Proving Temple's hypothesis for ¹A₁′, ³E₁′ and ¹E₁′ in H₆⁴⁺ (centred pentagon, R = 2 bohr)

Two electrons move in the continuum around fixed nuclei: H(2), H(3), H(4), H(5) and H(6) go round a regular pentagon, at a distance R from H(1) at its centre, where R = 2. In atomic units Ĥ = h₁ + h₂ + 1/r₁₂, with h = −∇²/2 − 1/r_H(1) − 1/r_H(2) − 1/r_H(3) − 1/r_H(4) − 1/r_H(5) − 1/r_H(6). Energies omit the nuclear repulsion, 5·1/2 + 5·1/2.351 + 5·1/3.804 ≈ 5.941. The point group is D5h, with H(1) at (0, 0, 0) and H(2) at (2.00, 0, 0) and the others placed by symmetry. In each of the sectors ¹A₁′ (totally symmetric), ³E₁′ (transforming like x) and ¹E₁′, the levels are E₀ ≤ E₁ ≤ …, with each multiplet counted once. How much repulsion must a bound on E₁ keep for Temple's inequality to bound E₀?

Bounds are rounded outwards (lower ones and ρ down, upper ones up). Gaps and widths come from the printed numbers, and the gaps are rounded up.

For a normalized ψ of K symmetrized correlated Gaussians, λ = ⟨Ĥ⟩ is an upper bound and r = (Ĥ − λ)ψ is the residual. If λ < ρ ≤ E₁, then (Ĥ − E₀)(Ĥ − ρ) ≥ 0, which gives Temple's E₀ ≥ λ − ‖r‖²/(ρ − λ). Even with half its kinetic energy, h is certified to stay above −3.7. So with T the electrons' kinetic energy and any s > 0, Ĥ + c ≥ (T + s)/2 for c = 7.4 + s/2. Dividing the product by Ĥ + c discounts the residual's short wavelengths, and gives the weighted bound E₀ ≥ λ − μ(ρ + c)/(ρ − λ) for a certified μ ≥ 2⟨r|(T + s)⁻¹|r⟩. Both norms are rounded up far enough to cover the rounding of λ.

The states of h below −0.94 are counted by the eigenvalues above 1 of its Birman–Schwinger kernel. Expanding that in 1224 Sturmians, with a bound on the rest, shows that eigenvalue number 24 is at most 0.959, so there are only 23: 4×a₁′ + 3×e₁′ + 3×e₂′ + 3×a₂″ + e₁″ + e₂″. Gaussian orbitals |i⟩ approximate those, and e₁″ + a₁′ + e₁′ + e₂′ more allow for correlation. Bounds on their residuals prove h ≥ Σ eᵢ|i⟩⟨i| − 0.94(1 − P), where P projects on all 30. These are the main ones used below, with their radius about the centre of charge, their mean inverse distance from each kind of centre (which shows where they sit) and their e:

orbital | √⟨r²⟩ | ⟨1/r_H(1)⟩ | ⟨1/r_H(2)⟩ | e
1a₁′ | 1.43 | 1.09 | 0.52 | −2.9931
1e₁′ | 2.06 | 0.57 | 0.54 | −2.3977
2a₁′ | 2.30 | 0.84 | 0.49 | −1.9570
1e₂′ | 2.40 | 0.47 | 0.54 | −1.9135
3a₁′ | 2.9 | 0.41 | 0.34 | −1.3895
2e₁′ | 3.5 | 0.41 | 0.34 | −1.2909
4a₁′ | 4.2 | 0.42 | 0.29 | −1.1080
3e₁′ | 3.6 | 0.34 | 0.32 | −1.0270

Without repulsion a configuration has its bare energy, the sum of its e. A state with an electron outside P is only known to lie above −2.9931 − 0.94 = −3.9331, a ceiling on every bound from these orbitals. Bazley's projection restores part of the repulsion: by Cauchy–Schwarz, 1/r₁₂ is at least the operator that is (Q r₁₂ Q)⁻¹ on a set Q of configurations and 0 elsewhere, so that replacement lowers every level. A bound is set either by an eigenvalue of the matrix inside Q or by something left outside. Q starts from the lowest two configurations. Each later step adds the lowest one outside if that holds the bound down, and otherwise the one that gains most at that step. The first few give a certificate: with their bare energies D on a diagonal and a rounded matrix M ≥ Q r₁₂ Q, completing squares in D + M⁻¹ − x leaves as many negative ones as there are eigenvalues below x. That is done with the exact M⁻¹ and shown rounded, without terms under 0.0005, and rounding M and x can leave it a little below the table's row for the same configurations. The conclusions use each table's last row, and not these short certificates. Each table also shows how far below λ the two bounds on E₀ fall with that ρ, rounded up.

¹A₁′ has 5·6/2 (a₁′⊗a₁′) + 4·5/2 (e₁′⊗e₁′) + 4·5/2 (e₂′⊗e₂′) + 3·4/2 (a₂″⊗a₂″) + 2·3/2 (e₁″⊗e₁″) + 1·2/2 (e₂″⊗e₂″) = 45 configurations. With K = 128 (130 s), λ = −5.3652640, ‖r‖² = 0.0139, s = 1, c = 7.9 and μ = 3.70×10⁻⁶.

added to Q | its bare energy | ρ set by | ρ | ρ − λ | Temple gap | weighted gap
nothing |  | 1a₁′ 2a₁′ | −4.951 | 0.4142640 | 0.0336 | 0.0000264
(1a₁′)² | −2.9931 − 2.9931 = −5.9862 | 1a₁′ 2a₁′ | −4.951 | 0.4142640 | 0.0336 | 0.0000264
1a₁′ 2a₁′ | −2.9931 − 1.9570 = −4.9501 | (1e₁′)² | −4.796 | 0.5692640 | 0.0245 | 0.0000202
(1e₁′)² | −2.3977 − 2.3977 = −4.7954 | Q's matrix | −4.504 | 0.8612640 | 0.0162 | 0.0000146
(2a₁′)² | −1.9570 − 1.9570 = −3.9140 | Q's matrix | −4.490 | 0.8752640 | 0.0159 | 0.0000145
1a₁′ 4a₁′ | −2.9931 − 1.1080 = −4.1011 | Q's matrix | −4.480 | 0.8852640 | 0.0158 | 0.0000143
1e₁′ 2e₁′ | −2.3977 − 1.2909 = −3.6886 | Q's matrix | −4.472 | 0.8932640 | 0.0156 | 0.0000142
all 45 |  | Q's matrix | −4.451 | 0.9142640 | 0.0153 | 0.0000140

Dropping the repulsion already gives ρ > λ. For the first three, with x = −4.505:

rows of M | rows of M⁻¹, to four decimals | diagonal of D + M⁻¹ − x
1.848  −0.579  0.476 | 0.6009  0.1254  −0.0793 | −0.8803
−0.579  2.372  −0.635 | 0.1254  0.4772  0.0936 | 0.0321
0.476  −0.635  2.601 | −0.0793  0.0936  0.4218 | 0.1314

The quadratic form is about −0.880(v₁ − 0.142v₂ + 0.090v₃)² + 0.139(v₃ + 0.594v₂)² + 0.0012v₂². Outside Q nothing is below 1a₁′ 3a₁′ at −4.3826, so E₁ ≥ −4.505, against the table's −4.504.

³E₁′ has 5·4 (a₁′⊗e₁′) + 4·4 (e₁′⊗e₂′) + 4·3/2 (e₂′⊗e₂′) + 3·2 (a₂″⊗e₁″) + 2·1 (e₁″⊗e₂″) = 50 configurations. With K = 128 (130 s), λ = −4.9821730, ‖r‖² = 0.0238, s = 1, c = 7.9 and μ = 1.12×10⁻⁵.

added to Q | its bare energy | ρ set by | ρ | ρ − λ | Temple gap | weighted gap
nothing |  | 1e₁′ 2a₁′ | −4.355 | 0.6271730 | 0.0380 | 0.0000634
1a₁′ 1e₁′ | −2.9931 − 2.3977 = −5.3908 | 1e₁′ 2a₁′ | −4.355 | 0.6271730 | 0.0380 | 0.0000634
1e₁′ 2a₁′ | −2.3977 − 1.9570 = −4.3547 | 1e₁′ 1e₂′ | −4.312 | 0.6701730 | 0.0356 | 0.0000600
1e₁′ 1e₂′ | −2.3977 − 1.9135 = −4.3112 | 1a₁′ 2e₁′ | −4.284 | 0.6981730 | 0.0341 | 0.0000581
1a₁′ 2e₁′ | −2.9931 − 1.2909 = −4.2840 | Q's matrix | −4.030 | 0.9521730 | 0.0250 | 0.0000456
2a₁′ 2e₁′ | −1.9570 − 1.2909 = −3.2479 | 1a₁′ 3e₁′ | −4.021 | 0.9611730 | 0.0248 | 0.0000452
1a₁′ 3e₁′ | −2.9931 − 1.0270 = −4.0201 | Q's matrix | −4.020 | 0.9621730 | 0.0248 | 0.0000452
all 50 |  | Q's matrix | −3.999 | 0.9831730 | 0.0243 | 0.0000445

Dropping the repulsion already gives ρ > λ. For the first three, with x = −4.029:

rows of M | rows of M⁻¹, to four decimals | diagonal of D + M⁻¹ − x
2.68  −0.62  −0.40 | 0.3965  0.0724  0.0444 | −0.9653
−0.62  3.17  0.37 | 0.0724  0.3333  −0.0318 | 0.0076
−0.40  0.37  2.97 | 0.0444  −0.0318  0.3466 | 0.0644

The quadratic form is about −0.965(v₁ − 0.075v₂ − 0.046v₃)² + 0.0665(v₃ − 0.428v₂)² + 0.0009v₂². Outside Q nothing is below 1a₁′ 2e₁′ at −4.2840, so E₁ ≥ −4.284.

¹E₁′ has 5·4 (a₁′⊗e₁′) + 4·4 (e₁′⊗e₂′) + 4·5/2 (e₂′⊗e₂′) + 3·2 (a₂″⊗e₁″) + 2·1 (e₁″⊗e₂″) + 1·2/2 (e₂″⊗e₂″) = 55 configurations. With K = 128 (110 s), λ = −4.820642, ‖r‖² = 0.0278, s = 1, c = 7.9 and μ = 2.37×10⁻⁵.

added to Q | its bare energy | ρ set by | ρ | ρ − λ | Temple gap | weighted gap
nothing |  | 1e₁′ 2a₁′ | −4.355 | 0.465642 | 0.0598 | 0.000181
1a₁′ 1e₁′ | −2.9931 − 2.3977 = −5.3908 | 1e₁′ 2a₁′ | −4.355 | 0.465642 | 0.0598 | 0.000181
1e₁′ 2a₁′ | −2.3977 − 1.9570 = −4.3547 | 1e₁′ 1e₂′ | −4.312 | 0.508642 | 0.0547 | 0.000168
1e₁′ 1e₂′ | −2.3977 − 1.9135 = −4.3112 | 1a₁′ 2e₁′ | −4.284 | 0.536642 | 0.0519 | 0.000160
1a₁′ 2e₁′ | −2.9931 − 1.2909 = −4.2840 | Q's matrix | −4.027 | 0.793642 | 0.0351 | 0.000116
1e₁′ 4a₁′ | −2.3977 − 1.1080 = −3.5057 | Q's matrix | −4.023 | 0.797642 | 0.0349 | 0.000116
1e₂′ 2e₁′ | −1.9135 − 1.2909 = −3.2044 | 1a₁′ 3e₁′ | −4.021 | 0.799642 | 0.0348 | 0.000115
all 55 |  | Q's matrix | −4.014 | 0.806642 | 0.0345 | 0.000115

Dropping the repulsion already gives ρ > λ. For the first three, with x = −4.014:

rows of M | rows of M⁻¹, to four decimals | diagonal of D + M⁻¹ − x
1.996  −0.019  −0.510 | 0.5263  0.0248  0.0981 | −0.8505
−0.019  2.499  −0.531 | 0.0248  0.4177  0.0817 | 0.0770
−0.510  −0.531  2.871 | 0.0981  0.0817  0.3808 | 0.0836

The quadratic form is about −0.850(v₁ − 0.029v₂ − 0.115v₃)² + 0.0950(v₃ + 0.890v₂)² + 0.0025v₂². Outside Q nothing is below 1a₁′ 2e₁′ at −4.2840, so E₁ ≥ −4.284.

Below, E₀ is enclosed by λ and the smallest gap. Separate Ritz calculations bound E₁ from above. The width of E₀'s enclosure is given relative to the ionization energy (the ion's ground energy, from a separate trial function, less this level's upper bound: −2.993 + 5.365 = 2.372 for ¹A₁′, −2.993 + 4.982 = 1.989 for ³E₁′, −2.993 + 4.820 = 1.827 for ¹E₁′).

sector | leading configurations of E₀ → E₁ (uncertified) | E₀ | width | E₁ | E₁ − E₀
¹A₁′ | (1a₁′)² (93%) → 1a₁′ 2a₁′ (57%) | [−5.3652780, −5.3652640] | 0.00059% | [−4.451, −4.408] | [0.914, 0.958]
³E₁′ | 1a₁′ 1e₁′ (98%) → 1e₁′ 2a₁′ (81%) | [−4.9822175, −4.9821730] | 0.0022% | [−3.999, −3.983] | [0.983, 1.000]
¹E₁′ | 1a₁′ 1e₁′ (95%) → 1e₁′ 2a₁′ (45%) | [−4.820757, −4.820642] | 0.0063% | [−4.014, −4.005] | [0.806, 0.816]

The second Ritz value of ψ's Gaussians, −4.402 in ¹A₁′, −3.978 in ³E₁′ and −3.983 in ¹E₁′, is above E₁ and would be a false ρ. The lowest triplet is ³E₁′, as the same methods give ³A₁′ ≥ −4.5398, ³E₂′ ≥ −4.5083, ³A₂″ ≥ −4.4582 and at least −4.4100 in every other sector.